28 particles with the Riesz repulsion 1/r⁹ in a periodic 3D cell

28 identical classical particles lie in a periodic cell of volume 28, which is a 1 : 1 : √2 box. They and their images interact by v(r) = 1/r⁹. Enclose e₀, the least value of the energy per particle e.

Bounds are rounded outwards (lower ones down, upper ones up). Gaps come from the printed bounds.

The edges are 2.705, 2.705, 3.826, and the wave exp(2πik·x) with indices (n₁ n₂ n₃) has k² = q/14.637, where q = 2n₁² + 2n₂² + n₃². Take Ewald's split v = s + w with s = ∫ exp(−τr²) τ^(7/2) dτ/Γ(9/2) over τ > π, and let a hat denote the Fourier transform. Then e = b + ½ Σ s(r) + ½ Σ m ŵ(k). The first sum is over a particle's partners and images, averaged over particles, and the second over k ≠ 0, with m = |Σ exp(2πik·x)|²/784. The constant is b = [ŵ(0) − w(0)]/2 = 0.8246. Both sums are nonnegative, so e₀ ≥ 0.82.

A Bravais lattice fits if its reciprocal basis has integer indices with determinant ±28. The best found are:
basis | q | first three r (partners) | ½ Σ s | ½ Σ m ŵ | e, at most
(2 −2 1) (1 0 4) (1 2 −3) | 17, 18, 19 | 1.063 (4), 1.131 (4), 1.159 (2) | 1.257 | 0.234 | 2.316
(2 −2 0) (2 0 −3) (3 1 1) | 16, 17, 21 | 0.985 (2), 1.127 (2), 1.135 (4) | 1.48434 | 0.24407 | 2.554
(1 2 −2) (1 0 4) (2 −1 −3) | 14, 18, 19 | 1.004 (2), 1.036 (2), 1.139 (2) | 1.549 | 0.256 | 2.630
(2 −2 0) (2 0 3) (2 2 −1) | 16, 17, 17 | 0.985 (2), 1.11 (4), 1.127 (2) | 1.5554 | 0.2523 | 2.633
The best of 304 numerical descents is lower by 0.006. A particle's nearest partners average 4.86 at 1.06–1.10, 5.43 at 1.12–1.19, 0.57 at 1.20–1.21, 0.57 at 1.22–1.23, 0.57 at 1.29 and 0.57 at 1.35–1.36, and its verified energy gives e₀ ≤ 2.310.

Following Delsarte and Yudin, move a function g(x) = Σ g_k cos(2πk·x)/28 from the first sum to the second. Both stay nonnegative if g lies below s summed over images and g_k ≥ −ŵ(k), and the bound rises by [g₀ − g(0)]/2. Linear programs find g, and Taylor bounds on boxes prove the inequality. Gaps are relative to the 1.49 between b and the upper bound. Unused waves have g_k = 0, so their ½ Σ m ŵ is dropped, which is listed for the best trial on the same scale. The relaxed (dual) optimum can give an unused wave an impossible m ≤ −0.002, and the first with k² < 5.5 is named.
q up to | waves | lower bound | gap | dropped | violated | seconds
5 | 28 | 1.02 | 87% | 16% | m(1 0 2) = −0.28 | 0.2
10 | 66 | 1.615 | 47% | 16% | m(1 0 3) = −0.11 | 0.6
17 | 144 | 1.876 | 29% | 8.7% | m(3 0 0) = −0.28 | 0.7
35 | 450 | 2.108 | 14% | under 0.1% | m(3 1 4) = −0.18 | 1.6
53 | 822 | 2.123 | 13% | under 0.1% | m(3 0 6) = −0.0082 | 5.1
70 | 1244 | 2.126 | 12% | under 0.1% | m(3 3 6) = −0.099 | 8.9
So 2.126 ≤ e₀ ≤ 2.310.

Some waves of the best certificate, with m averaged over those related by symmetry (uncertified; 0 means zero within the solvers' tolerance):
indices | number | q | k | ŵ | ŵ + g_k | m, relaxed | m, trial
(0 0 1) | 2 | 1 | 0.261 | 3.63 | 8.92 | 0 | 0
(1 0 0) | 4 | 2 | 0.370 | 2.70 | 6.87 | 0 | 0
(1 0 1) | 8 | 3 | 0.453 | 2.03 | 5.25 | 0 | 6×10⁻⁹
(1 0 3) | 8 | 11 | 0.867 | 0.241 | 0.367 | 0 | 0.0035
(2 1 1) | 16 | 11 | 0.867 | 0.241 | 0.271 | 0 | 5×10⁻⁶
(2 0 2) | 8 | 12 | 0.905 | 0.187 | 0.192 | 0 | 0.00035
(1 1 3) | 8 | 13 | 0.942 | 0.145 | 0.11 | 0 | 2×10⁻⁸
(2 1 2) | 16 | 14 | 0.978 | 0.113 | 0.016 | 0 | 0.0079
(0 0 4) | 2 | 16 | 1.046 | 0.0688 | 0.064 | 0 | 1×10⁻⁹
(2 2 0) | 4 | 16 | 1.046 | 0.0688 | 0.0067 | 0 | 0.0019
(2 0 3) | 8 | 17 | 1.078 | 0.0538 | 0 | 0.039 | 1×10⁻¹⁰
(2 2 1) | 8 | 17 | 1.078 | 0.0538 | 0 | 0.20 | 0.43
(1 0 4) | 8 | 18 | 1.109 | 0.0420 | 0 | 0.16 | 0.25
(3 0 0) | 4 | 18 | 1.109 | 0.0420 | 0 | 0.011 | 1×10⁻⁶
(2 1 3) | 16 | 19 | 1.139 | 0.0329 | 0 | 0.26 | 0.24
(3 0 1) | 8 | 19 | 1.139 | 0.0329 | 0 | 0.12 | 3×10⁻¹⁰
(1 1 4) | 8 | 20 | 1.169 | 0.0258 | 0 | 0.092 | 6×10⁻⁹
(2 2 2) | 8 | 20 | 1.169 | 0.0258 | 0 | 0.081 | 0.00039
(3 1 0) | 8 | 20 | 1.169 | 0.0258 | 0 | 0.21 | 0.030
(3 1 1) | 16 | 21 | 1.198 | 0.0202 | 0 | 0.073 | 0.033
Over all waves, and from unrounded values, the trial's ½ Σ (ŵ + g_k) m is 11% of the gap, with 3% from (1 0 3), and its pairs' s − g is the rest.

The infinite fcc crystal has e = 2.208. That lies within the enclosure, so no frustration is proved.